Magnetization steps of spins 1 on a pair of 7-rings joined through a linking site

All 15 sites have spin s = 1. H = Σ J Sᵢ·Sⱼ over 16 bonds:
J = 1 on 1–2, 1–7, 1–15, 2–3, 3–4, 4–5, 5–6, 6–7, 8–9, 8–14, 8–15, 9–10, 10–11, 11–12, 12–13, 13–14
Bound the lowest energy E(S) of each total spin. With M the total Sᶻ, which M are provably the ground state's in H − hM?

Bounds on E(S) are rounded outwards (lower ones down, upper ones up), and the largest ε is rounded up. Gaps, steps and percentages come from the printed numbers.

The polarized state has E(15) = 16×1 = 16. A magnon Σ uᵢS⁻ᵢ lowers this by ε if εuᵢ = Σⱼ J sⱼ(uᵢ − uⱼ). Here Σⱼ J sⱼ is 3 on {1,8} and 2 on {2…7,9…15}, which leads to ε(ε − 1)(ε − 3)(ε³ − 7ε² + 12ε − 1)(ε³ − 7ε² + 12ε − 5)(ε³ − 7ε² + 14ε − 7)² = 0. The largest ε is the top root of ε³ − 7ε² + 12ε − 5, just under 4.6511. With each spin split into 2s spins 1/2, magnons are bosons whose hard cores and SᶻSᶻ repulsion (J > 0) only raise the energy, so E(15 − k) ≥ 16 − 4.6511k, and ε is the saturation field.

For S = 3, split H − 0.25M into solvable pieces, whose minima add up to a lower bound. S(A) sums the spins on the sites A, and a ⊗ b → c gives the sizes of two spins and of their sum. M′ is a piece's own M:
  0.25 S₂·S₃ − 0.25M′ is least at 1 ⊗ 1 → 0: 0.25×(−2) − 0.25×0 = −0.5; likewise S₆·S₇, S₉·S₁₀ and S₁₃·S₁₄
  0.25 S₄·S₅ − 0.25M′ is least at 1 ⊗ 1 → 0: 0.25×(−2) − 0.25×0 = −0.5; likewise S₁₁·S₁₂
  0.875 S₁·S(2,7,15) is least at 1 ⊗ 3 → 2: 0.875×(−4) = −3.5; likewise S₈·S(9,14,15)
  0.125 S₂·S(1,3) is least at 1 ⊗ 2 → 1: 0.125×(−3) = −0.375; likewise S₇·S(1,6), S₉·S(8,10) and S₁₄·S(8,13)
  0.625 S₃·S(2,4) is least at 1 ⊗ 2 → 1: 0.625×(−3) = −1.875; likewise S₆·S(5,7), S₁₀·S(9,11) and S₁₃·S(12,14)
  0.375 S₄·S(3,5) is least at 1 ⊗ 2 → 1: 0.375×(−3) = −1.125; likewise S₅·S(4,6), S₁₁·S(10,12) and S₁₂·S(11,13)
  0.125 S₁₅·S(1,8) − 0.25M′ is least at 1 ⊗ 2 → 1: 0.125×(−3) − 0.25×1 = −0.625
Bonds in several pieces get their full J: 0.875 + 0.125 = 1 on 1–2, 1–15; 0.625 + 0.25 + 0.125 = 1 on 2–3; 0.625 + 0.375 = 1 on 3–4; 2×0.375 + 0.25 = 1 on 4–5 (and bonds equivalent by symmetry). The pieces' fields total 0.25 on every site. The sum is −4×0.5 − 2×0.5 − 2×3.5 − 4×0.375 − 4×1.875 − 4×1.125 − 0.625 = −24.125, so at M = S, E(S) ≥ −24.125 + 0.25S.

A moment bound minimizes ⟨H⟩ requiring only ⟨O†O⟩ ≥ 0 for spin polynomials O of a given degree (at degree 3, scalars and vectors on connected sites), and that S² acts as S(S+1) in the moments used. From degree 2 it also uses two facts about a sector's lowest state: ⟨[H, Sᵢ·Sⱼ×Sₖ]⟩ = 0, and ⟨[O, [H, O]]⟩ ≥ 0 for O = Σ c Sᵢ·Sⱼ. At S = 3 the sizes are 26 (<0.1 s), 957 (2 s) and 1658 (3 s) moments. Certified bounds on E(S), with the pieces retuned for each S:
S | multiplets | magnons ≥ | pieces ≥ | degree 1 ≥ | degree 2 ≥ | degree 3 ≥ | trial ≤
14 | 14 | 11.348 | 11.111 | −1.631 | 11.135 | 11.346 | 11.349
13 | 105 | 6.697 | 6.222 | −5.429 | 6.781 | 7.079 | 7.131
12 | 545 | 2.046 | 2.000 | −8.947 | 2.766 | 3.191 | 3.508
11 | 2170 | −2.605 | −2.000 | −12.187 | −0.949 | −0.501 | −0.101
10 | 6993 | −7.256 | −6.000 | −15.151 | −4.367 | −3.942 | −3.445
9 | 18,837 | −11.907 | −10.000 | −17.837 | −7.490 | −7.073 | −6.391
8 | 43,290 | −16.558 | −14.000 | −20.249 | −10.313 | −9.907 | −9.211
7 | 85,995 | −21.209 | −17.500 | −22.387 | −12.834 | −12.445 | −11.798
6 | 148,785 | −25.860 | −19.667 | −24.254 | −15.050 | −14.683 | −13.913
5 | 224,796 | −30.511 | −21.667 | −25.849 | −16.957 | −16.618 | −15.996
4 | 295,659 | −35.163 | −23.112 | −27.175 | −18.551 | −18.242 | −17.586
3 | 334,425 | −39.814 | −23.375 | −28.234 | −19.808 | −19.533 | −19.156
2 | 315,420 | −44.465 | −23.500 | −28.968 | −20.685 | −20.461 | −20.001
1 | 227,475 | −49.116 | −23.500 | −29.228 | −21.131 | −20.959 | −20.859
0 | 83,097 | −53.767 | −23.500 | −28.746 | −21.069 | −20.745 | −20.348

Relative to the spectrum's width, about 16 + 20.859 = 36.859, the worst gaps to the trial energies are 91% for magnons (at S = 0), 16% for pieces (at S = 6), 35% for degree 1 (at S = 14), 3.1% for degree 2 (at S = 6) and 2.1% for degree 3 (at S = 6).

M = S is lowest wherever its trial energy − hS is below the lower bound − hS′ of every other spin S′. That proves these steps below saturation:
  M = 1 between h = 0 and −20.461 + 20.859 = 0.398
  M = 13 between h = 7.131 − 3.191 = 3.94 and 11.348 − 7.131 = 4.217
  M = 14 between h = 11.349 − 7.079 = 4.27 and 16 − 11.349 = 4.651
The widest of these, at 1/15 of the full M, spans 8.6% of the saturation field. With the upper and lower bounds swapped, the same test shows that S = 0 is never lowest at any h ≥ 0. The table leaves M = 2, 3, 4, 5, 6, 7, 8, 9, 10, 11 and 12 undecided.